Lowest energy at 6 flux quanta per cell in a rectangular lattice with plane group p2mm

A spinless charge in the infinite plane has H = (−i∇ − A)² + V, with

V = 0.3 C₁ + 0.3 C₂
C₁ = cos x
C₂ = cos x cos y

The coordinates are the phases bᵢ·r of the cell's reciprocal basis, so ∇² = ∂x² + 1.5∂y², with energies in units of ħ²b₁²/2m. Reciprocal vectors G = (h, j) have integer entries, and |G|² = h² + 1.5j². Lengths are in units of 1/b₁. The field B = curl A is uniform, and B times the cell's area is 2π × 6. Bound the bottom E₀ of the spectrum.

Bounds are rounded outwards (lower ones down, upper ones up) unless marked ≈, and the factors exp(−X/2) and √(1 − exp(−X)) below are rounded up. Percentages come from the printed numbers.

The cell's area is 4π²/√1.5, so B ≈ 1.1695452, and without V the Landau levels are (2n + 1)B. Term by term, V ≥ v = −(0.3×1 + 0.3×1) = −0.6. Hence E₀ ≥ B + v ≥ 0.569. By the diamagnetic inequality, E₀ is also at least its value with no field, which plane waves put above −0.054. To mix the two, let K = (−i∇ − A)² ≥ B and write H = 0.9K + (0.1K + V). The bracket is at least the bottom of −0.1∇² + V, which plane waves put above −0.307. So E₀ ≥ 0.9B − 0.307 ≥ 0.745, better than either.

Let P project on the lowest Landau level. It turns a wave exp(iG·r) into exp(−X/2) times a unitary, with X = |G|²/2B. These are the waves of V and V²:

wave | G² | sum of coefficients' sizes ≤ | X | exp(−X/2) ≤
C₁ | 1 | 1 | 0.4275 | 0.808
C₂ | 2.5 | 1 | 1.0688 | 0.587
C₃ = cos y | 1.5 | 1 | 0.641 | 0.726
C₄ = cos 2x | 4 | 1 | 1.71 | 0.426
C₅ = cos 2x cos y | 5.5 | 1 | 2.35 | 0.309
C₆ = cos 2y | 6 | 1 | 2.565 | 0.278
C₇ = cos 2x cos 2y | 10 | 1 | 4.28 | 0.118

So ‖PVP‖ ≤ 0.3×0.808 + 0.3×0.587 = 0.4185. Each wave leaks out of the level with amplitude √(1 − exp(−X)), so the squared coupling to higher levels is at most (0.3×0.59 + 0.3×0.811)² ≤ 0.177. It's also at most ‖PV²P‖, and
V² = 0.0675 + 0.09 C₃ + 0.0675 C₄ + 0.09 C₅ + 0.0225 C₆ + 0.0225 C₇
makes that at most 0.0675 + 0.09×0.726 + 0.0675×0.426 + 0.09×0.309 + 0.0225×0.278 + 0.0225×0.118 ≤ 0.199. The two blocks of H are at least B − 0.4185 ≥ 0.7510 and 3B + v ≥ 2.9086. The 2×2 matrix with that diagonal and squared coupling 0.177 gives E₀ ≥ 0.671, which is no improvement. From above, the level's Gaussian state damps each wave by exp(−X). Centred at (1, 0)π, where C₁ ≈ −1.00 and C₂ ≈ −1.00, it gives E₀ ≤ 0.871.

The unitaries for (1, 0) and (0, 1) commute up to exp(±2πi × 1/6), so they reduce to 6×6 clock and shift matrices, times phases exp(iθ₁) and exp(iθ₂). Now let P keep N levels. At each θ, Ritz's method gives an upper bound. Any E < (2N + 1)B + v is a lower one if no eigenvalue falls below it on subtracting [PV²P − (PVP)²]/[(2N + 1)B + v − E] (Schur). The best state's energy is stationary in θ, so a grid of half-spacing δ misses it by at most ½Σ|V(G)|(|h| + |j|)²δ² ≈ 0.750δ², an allowance that the lower bounds include.

N | (2N + 1)B + v | E₀ ≥ | E₀ ≤ | width/(B − E₀) | allowance for θ | time
1 | 2.91 | 0.843 | 0.865 | 6.9% | 7.1×10⁻⁵ | 0.9 s
2 | 5.25 | 0.8489 | 0.8516 | 0.84% | 7.1×10⁻⁵ | 0.8 s
4 | 9.93 | 0.84928 | 0.84941 | 0.041% | 7.1×10⁻⁵ | 1.1 s
8 | 19.28 | 0.849289 | 0.849360 | 0.022% | 7.1×10⁻⁵ | 2.3 s

So 0.849289 ≤ E₀ ≤ 0.849360, and the lattice lowers the energy by between 0.320185 and 0.320257. The lowest level's upper bound alone finds 95% of the proved 0.320185. At other fields:

flux quanta | B | E₀ | B − E₀
0 | 0 | [−0.054, −0.053] | [0.053, 0.054]
3 | 0.5848 | [0.359, 0.360] | [0.224, 0.226]
6 | 1.1695452 | [0.849289, 0.849360] | [0.320185, 0.320257]
12 | 2.3391 | [1.913, 1.915] | [0.424, 0.427]